Extinction rate of a population with one-way infection and coalescence

Each site of an infinite chain is empty (0) or holds a particle (1). Strings of adjacent sites change as follows:
1 → 0 at rate 1
10 → 11 at rate 1
11 → 10 and 11 → 01 at rate 0.5 each
Bound the gap α above the empty state: the supremum of the rates at which the mean particle number decays exponentially from every finite start.

Bounds are rounded outwards (lower ones down, upper ones up). The percentage width comes from the printed bounds.

Let [w] count the occurrences of a pattern w, with * for any site, and let a prime denote the expected rate of change. Empty sites can be eliminated, as in [10] = [1] − [11]. Then
[1]′ = −2[11]
[11]′ = [1] − 4[11] + [1*1] − 2[111]
[1*1]′ = [11] − 2[1*1] − 2[111] + [1**1] − 0.5[1*11] − 1.5[11*1]
[111]′ = [11] + [1*1] − 7[111] + [1*11] − 2[1111]

Lower bounds. These equations need not close. It is enough to find a combination F, at least a multiple of the particle number, with F′ ≤ −γF in every finite configuration; then α ≥ γ.
- F = [1] has F′ = −2[11]. On the configurations 1, 11, 101, 111, 1001, 1011, 1101, 1111, −F′/F is 0, 1.00, 0, 1.33, 0, 0.67, 0.67, 1.50. In general −F′ = 2[11] ≥ 0, which does not show decay.
- F = 30[1] − 13[11] = 17[1] + 13[01] has F′ = −13[1] − 8[11] − 13[1*1] + 26[111]. On the configurations 1, 11, 101, 111, 1001, 1011, 1101, 1111, −F′/F is 0.43, 0.72, 0.65, 0.66, 0.43, 0.78, 0.78, 0.62. In general −F′ − 0.43F = 0.1[1] + 0.59[11] + 13[011] + 13[101] ≥ 0, so α ≥ 0.43.
- F = 50[1] − 28[11] − 7[1*1] + 9[111] = 24[1] + 17[01] + 7[001] + 2[010] has F′ = −28[1] + 14[11] − 5[1*1] + 7[111] − 7[1**1] + 12.5[1*11] + 10.5[11*1] − 18[1111]. On the configurations 1, 11, 101, 111, 1001, 1011, 1101, 1111, −F′/F is 0.56, 0.58, 0.66, 0.56, 0.63, 0.60, 0.62, 0.57. In general −F′ − 0.56F = 0.08[11] + 0.08[0011] + 3.5[0101] + 1.52[0110] + 7[1001] + 5.42[1010] + 0.48[1111] ≥ 0, so α ≥ 0.56.

Upper bounds. Ending the process once its particles span more than 3 sites only speeds the decay. The shapes 1, 11, 101, 111 then have the generator G = [[−2,1,0,0], [3,−4,0,1], [2,0,−4,1], [0,3,2,−6]]. The vector f = (16, 20, 15, 17) has −Gf = (12, 15, 11, 12) ≤ 0.750f, so α ≤ 0.750. Widths 2, 4, 6, 9, 12 with f optimized give 1.00, 0.654, 0.596, 0.5807, 0.57917 (the last in 4 s).

An F with F′ ≥ −γF likewise gives α ≤ γ. Linear programs over the patterns up to each length, verified in integers, give:
length | α ≥ | α ≤ | seconds
1 | none | 2.00 | 0.2
2 | 0.438 | 1.00 | 0.2
3 | 0.566 | 0.703 | 0.2
4 | 0.5773 | 0.625 | 0.2
5 | 0.57873 | 0.598 | 0.3
6 | 0.57894 | 0.5874 | 0.5
8 | 0.57899 | 0.5808 | 5

So 0.57899 ≤ α ≤ 0.57917, a width of 0.031% of the upper bound. Of the lengths tried, 2 is the first to prove exponential extinction.